BH⁵⁺ at a bond length of 4, lowest δ state: bounding the electron's mean position along the axis from both sides by a moment bootstrap

An electron moves around two fixed nuclei on the z axis: A, of charge 5, at z = −2, and B, of charge 1, at z = 2. The boron nucleus is A, not B. The electron's distances are a from A and b from B. E is the lowest level with angular momentum 2 about the z axis. In atomic units, without the constant Coulomb energy between A and B,
  H = −∇²/2 + V, with V = −5/a − 1/b.
Take it as known from a trial state that E ≤ −1.62095. The trial state's other means are not bounds, however. The task is to bound the electron's mean position along the axis in the exact state, without a basis set.

Use the prolate spheroidal coordinates λ = (a + b)/4 and μ = (a − b)/4, and let p = λ² − μ², so that λ ≥ 1, −1 ≤ μ ≤ 1 and V = 2μ/p − 3λ/p. The lowest state is unique and has no nodes beyond those that its symmetry forces, so it is χ times a function of λ and μ, where χ = (x + iy)². As ∇²χ = 0, ∇²(χf) = χΔf, where Δf = ∇²f + 2∇χ·∇f/χ. Then
  |∇λ|² = (λ² − 1)/(4p), |∇μ|² = (1 − μ²)/(4p), ∇λ·∇μ = 0, Δλ = 3λ/(2p), Δμ = −3μ/(2p).
The quantity to bound is the mean of O = 2λμ. In the trial state, which comes from a large variational calculation, this mean is about −1.902 (computed).

Let ψ be the lowest state, ⟨X⟩ the mean of X with weight |ψ|², and g = ∇ ln(ψ/χ). For any function f, ⟨f(H − E)⟩ = 0, which after integrating by parts reads
  ⟨f|g|²/2 + f(V − E) − Δf/4⟩ = 0.
For any vector field Y, integrating by parts gives
  ⟨Y·g + div Y/2⟩ = 0,
where div includes the weight |χ|², so that div(h∇v) = ∇h·∇v + hΔv. Here Y and ∇f must stay bounded near the charges, have no jumps, and grow at most like a power, so that no boundary term is left. The bootstrap keeps a few of these identities, forgets that they come from a wave function, and allows any probability distribution of the configuration and of g that satisfies them. The bound is the most extreme mean of any allowed distribution. An identity that this distribution already satisfies can't improve it alone. One that it violates may not either, if other distributions tie with it. To prove a bound, add the identities with multipliers, so that f and Y become sums. Completing the square in g gives
  ⟨f(V − E) − Δf/4 + div Y/2 − |Y|²/(2f)⟩ ≤ 0, provided that f ≥ 0.
As f ≥ 0, this stays true with E raised to −1.62095. Call the function in these brackets U. Then if O + U ≥ C everywhere, ⟨O⟩ ≥ C, and if O − U ≤ C everywhere, ⟨O⟩ ≤ C. “Proved” means that this was verified rigorously for all configurations by Bernstein subdivision. Proved bounds are rounded outwards. Limits are for ε → 0⁺, and a vanishing probability can still add to a mean that is large there. The distributions are rounded, so they meet even the kept identities only to within about 3% of their terms.

Each round scans a list of 27 simple identities for single additions, taking each f with its matching Y. It also looks for groups, by adding all the identities up to some degree and, if they gain, dropping the least useful in turn. It sets aside additions that gain too little, are numerically doubtful, or would bring more than 6 new identities or 14 in all. Of the rest it keeps the one with the largest estimate of ln(old gap/new gap)/(n + 1), even if another has a better bound. Here n is the number of identities added, and the gap is to the trial state's mean of O. Any other additions shown are picked afterwards, and only if their bounds are worse and don't nearly tie. The tests on the distributions also come afterwards, and play no part in the choice.

First the lower bound. Start with (1) and (2):
  (1) f = 1: ⟨|g|²⟩/2 + 2⟨μ/p⟩ − 3⟨λ/p⟩ − E = 0.
  (2) Y = ∇λ: ⟨∇λ·g⟩ + 3⟨λ/p⟩/4 = 0.
No bound is found with these alone, so the search first adds (3):
  (3) f = λ: ⟨λ|g|²⟩/2 − 3⟨λ/p⟩/8 − 3⟨λ²/p⟩ + 2⟨λμ/p⟩ − E⟨λ⟩ = 0.
With f = 1.3λ − 1.2 and Y = 3∇λ, ⟨O⟩ ≥ −5.1 is proved.
The allowed distribution with the smallest ⟨O⟩ is about this one (computed), which no wave function has:
  probability 0.48 at λ = 2.5, μ = −1 (on the axis, 3.0 from A), with g = −1.46∇λ
  probability 0.37 at λ = 2.9, μ = −1 (on the axis, 3.8 from A), with g = −1.17∇λ
  probability 0.15 at λ = 1.7, μ = −1 (on the axis, 1.4 from A), with g = −2.97∇λ

Round 1. Some of the candidate identities, tested on this distribution with E = −1.62095:
  (4) Y = ∇μ: ⟨∇μ·g⟩ − 3⟨μ/p⟩/4 = 0.
    Here the left side is 0 + 0.166 ≈ 0.166.
  (5) Y = μ∇λ: ⟨μ∇λ·g⟩ + 3⟨λμ/p⟩/4 = 0.
    Here the left side is 0.395 − 0.381 ≈ 0.014.
  (6) Y = λ∇λ: ⟨λ∇λ·g⟩ + 7⟨λ²/p⟩/8 − ⟨1/p⟩/8 = 0.
    Here the left side is −0.94 + 1.07 − 0.03 ≈ 0.10.
  (7) Y = λ²∇μ: ⟨λ²∇μ·g⟩ − 3⟨λ²μ/p⟩/4 = 0.
    Here the left side is 0 + 0.916 ≈ 0.916.
Adding identities to those kept so far would give (computed):
  (4): ⟨O⟩ ≥ −4.6
  (5): no gain (meaning under about 1% of what is left to gain)
  (6): ⟨O⟩ ≥ −4.9
  (7): ⟨O⟩ ≥ −2.6
Keep (7). With f = 0.05 + 1.4λ and Y = 7∇λ + 4λ²∇μ, ⟨O⟩ ≥ −2.6 is proved.
The allowed distribution with the smallest ⟨O⟩ is about this one (computed), which no wave function has:
  probability 0.909 at λ = 1.86, μ = −0.7 (2.3 from A), with g = −2.64∇λ − 5.21∇μ
  probability 0.091 at λ = 1.3, μ = −1 (on the axis, 0.60 from A), with g = −3.74∇λ − 3.61∇μ

Round 2. Some of the candidate identities, tested on this distribution with E = −1.62095:
  (4) as above.
    Here the left side is −0.203 + 0.260 ≈ 0.057.
  (6) as above.
    Here the left side is −1.03 + 1.12 − 0.05 ≈ 0.04.
  (8) f = μ: ⟨μ|g|²⟩/2 + 3⟨μ/p⟩/8 − 3⟨λμ/p⟩ + 2⟨μ²/p⟩ − E⟨μ⟩ = 0.
    Here the left side is −0.99 − 0.13 + 1.71 + 0.56 − 1.18 ≈ −0.03.
  (5) as above.
    Here the left side is 0.433 − 0.427 ≈ 0.006.
  (9) Y = μ∇μ: ⟨μ∇μ·g⟩ + ⟨1/p⟩/8 − 7⟨μ²/p⟩/8 = 0.
    Here the left side is 0.142 + 0.055 − 0.247 ≈ −0.050.
  (10) Y = λ∇μ: ⟨λ∇μ·g⟩ − 3⟨λμ/p⟩/4 = 0.
    Here the left side is −0.378 + 0.427 ≈ 0.049.
Adding identities to those kept so far would give (computed):
  (4): ⟨O⟩ ≥ −2.56
  (6): ⟨O⟩ ≥ −2.49
  (5) and (8): no gain
  (5): no gain
  (5), (6), (8), (9) and (10): ⟨O⟩ ≥ −2.05
Keep (5), (6), (8), (9) and (10). Leaving one of them out would give, for example (computed):
  (5), (8), (9) and (10) alone: ⟨O⟩ ≥ −2.28
  (5), (6), (8) and (9) alone: ⟨O⟩ ≥ −2.15
With f = 2.49 + 8.971λ − 11.46μ and Y = (14 + 30λ − 38.3μ)∇λ + (30λ − 38μ + 1.3λ²)∇μ, ⟨O⟩ ≥ −2.059 is proved.

Round 3. Some of the candidate identities:
  (11) f = λμ: ⟨λμ|g|²⟩/2 + 2⟨λμ²/p⟩ − 3⟨λ²μ/p⟩ − E⟨λμ⟩ = 0.
  (12) Y = λμ∇λ: ⟨λμ∇λ·g⟩ + 7⟨λ²μ/p⟩/8 − ⟨μ/p⟩/8 = 0.
  (13) f = μ²: ⟨μ²|g|²⟩/2 − ⟨1/p⟩/8 + 7⟨μ²/p⟩/8 − 3⟨λμ²/p⟩ + 2⟨μ³/p⟩ − E⟨μ²⟩ = 0.
  (14) Y = μ²∇λ: ⟨μ²∇λ·g⟩ + 3⟨λμ²/p⟩/4 = 0.
Adding identities to those kept so far would give (computed):
  (11) and (12): ⟨O⟩ ≥ −1.941
  (13) and (14): ⟨O⟩ ≥ −2.019
  (4): ⟨O⟩ ≥ −2.053
Keep (11) and (12). Leaving one of them out would give, for example (computed):
  (12) alone: ⟨O⟩ ≥ −1.986
  (11) alone: ⟨O⟩ ≥ −1.956
With f = 2.17 + 4.763λ − 5.7μ − 1.167λμ and Y = (8.8 + 17λ − 21.5μ − 2λμ)∇λ + (18λ − 23μ + 1.47λ²)∇μ, ⟨O⟩ ≥ −1.943 is proved.

Round 4. Some of the candidate identities:
  (15) f = λ³: ⟨λ³|g|²⟩/2 + 3⟨λ/p⟩/8 − 3⟨λ³/p⟩/2 − 3⟨λ⁴/p⟩ + 2⟨λ³μ/p⟩ − E⟨λ³⟩ = 0.
  (16) Y = λ³∇λ: ⟨λ³∇λ·g⟩ + 9⟨λ⁴/p⟩/8 − 3⟨λ²/p⟩/8 = 0.
Adding identities to those kept so far would give (computed):
  (14): ⟨O⟩ ≥ −1.940
  (15) and (16): ⟨O⟩ ≥ −1.928
  (4): ⟨O⟩ ≥ −1.940
Keep (15) and (16). With f = 2.525 + 5.606λ − 7.22μ − 0.9λμ + 0.002λ³ and Y = (9.79 + 20.57λ − 26.74μ − 0.7λμ − 0.004λ³)∇λ + (22λ − 27μ + 0.76λ²)∇μ, ⟨O⟩ ≥ −1.93 is proved.

Now the upper bound. Start with (1) and (2).
No bound is found with these alone, so the search first adds (3).
With f = 3λ − 3 and Y = 6∇λ, ⟨O⟩ ≤ 2.6 is proved.

Round 1. Some of the candidate identities:
  (17) Y = λμ∇μ: ⟨λμ∇μ·g⟩ + ⟨λ/p⟩/8 − 7⟨λμ²/p⟩/8 = 0.
Adding identities to those kept so far would give (computed):
  (10): no gain
  (17): ⟨O⟩ ≤ −0.5
  (6): ⟨O⟩ ≤ 1.9
Keep (17). With f = 1.7 + 1.7λ and Y = 16∇λ − 10λμ∇μ, ⟨O⟩ ≤ −0.48 is proved.
The allowed distribution with the largest ⟨O⟩ is about this one (computed), which no wave function has:
  probability 0.69 at λ = 1.38, μ = −0.63 (1.5 from A), with g = −3.95∇λ − 2.15∇μ
  probability 0.31 at λ = 2.1, μ = 0.5 (3.2 from B), with g = −3.04∇λ + 1.99∇μ

Round 2. Some of the candidate identities, tested on this distribution with E = −1.62095:
  (5) as above.
    Here the left side is 0.161 − 0.240 ≈ −0.079.
  (10) as above.
    Here the left side is −0.146 + 0.240 ≈ 0.094.
  (6) as above.
    Here the left side is −0.97 + 1.05 − 0.07 ≈ 0.01.
Adding identities to those kept so far would give (computed):
  (5): ⟨O⟩ ≤ −0.75
  (5), (6) and (10): ⟨O⟩ ≤ −1.27
  (10): ⟨O⟩ ≤ −0.69
Keep (5), (6) and (10). Leaving one of them out would give, for example (computed):
  (5) and (10) alone: ⟨O⟩ ≤ −1.05
  (5) and (6) alone: ⟨O⟩ ≤ −0.92
With f = 1.8 + 3.5λ and Y = (8.3 + 10λ − 6μ)∇λ + (9λ − 5.7λμ)∇μ, ⟨O⟩ ≤ −1.23 is proved.
The allowed distribution with the largest ⟨O⟩ is left out, because once rounded it would make an addition that gains look useless.

Round 3. Adding identities to those kept so far would give (computed):
  (14): no gain
  (9): ⟨O⟩ ≤ −1.27
  (8): ⟨O⟩ ≤ −1.29
  (12): ⟨O⟩ ≤ −1.54
  (4): ⟨O⟩ ≤ −1.28
Keep (12). With f = 1.7 + 3.96λ and Y = (5 + 14λ − 3μ − 2.2λμ)∇λ + (10λ − 6λμ)∇μ, ⟨O⟩ ≤ −1.53 is proved.
The allowed distribution with the largest ⟨O⟩ is about this one (computed), which no wave function has:
  probability 0.88 at λ = 1.5, μ = −0.61 (1.8 from A), with g = −3.91∇λ − 2.68∇μ
  probability 0.06 at λ = 1.77, μ = 1 (on the axis, 1.5 from B), with g = −2.63∇λ − 0.813∇μ
  probability 0.048 at λ = 1, μ = −0.64 (between A and B, 0.72 from A), with g = −3.94∇λ − 2.45∇μ
  probability 0.012 at λ = 5, μ = −1 (on the axis, 8.0 from A), with g = −4.14∇λ − 3.72∇μ
  probability 0.021ε at λ = 1/ε + 1, μ = 1 (far away, on the axis, on the side of B), with g = −2.98∇λ − 1.01∇μ

Round 4. Some of the candidate identities, tested on this distribution with E = −1.62095:
  (4) as above.
    Here the left side is −0.227 + 0.233 ≈ 0.006.
  (9) as above.
    Here the left side is 0.139 + 0.072 − 0.207 ≈ 0.004.
  (13) as above.
    Here the left side is 0.61 − 0.07 + 0.21 − 1.04 − 0.20 + 0.68 ≈ 0.19.
  (14) as above.
    Here the left side is −0.265 + 0.260 ≈ −0.005.
  (18) f = λ²: ⟨λ²|g|²⟩/2 + ⟨1/p⟩/8 − 7⟨λ²/p⟩/8 − 3⟨λ³/p⟩ + 2⟨λ²μ/p⟩ − E⟨λ²⟩ = 0.
    Here the left side tends to +∞.
  (19) Y = μ²∇μ: ⟨μ²∇μ·g⟩ + ⟨μ/p⟩/4 − ⟨μ³/p⟩ = 0.
    Here the left side is −0.085 − 0.078 + 0.100 ≈ −0.063.
Adding identities to those kept so far would give (computed):
  (4): ⟨O⟩ ≤ −1.57
  (9): no gain
  (4), (9), (13), (14), (18) and (19): ⟨O⟩ ≤ −1.87
Keep (4), (9), (13), (14), (18) and (19). Leaving one of them out would give, for example (computed):
  (4), (9), (13), (14) and (18) alone: ⟨O⟩ ≤ −1.77
  (4), (9), (13), (14) and (19) alone: ⟨O⟩ ≤ −1.77
With f = 30.167 − 2.28λ + 0.2λ² − 8.2μ² and Y = (99.57 − 4.6λ − 0.17μ − 2.9λμ − 30.7μ²)∇λ + (94 − 13λ − 21μ − 2.68λμ − 32μ²)∇μ, ⟨O⟩ ≤ −1.864 is proved.

Together, −1.93 ≤ ⟨O⟩ ≤ −1.864.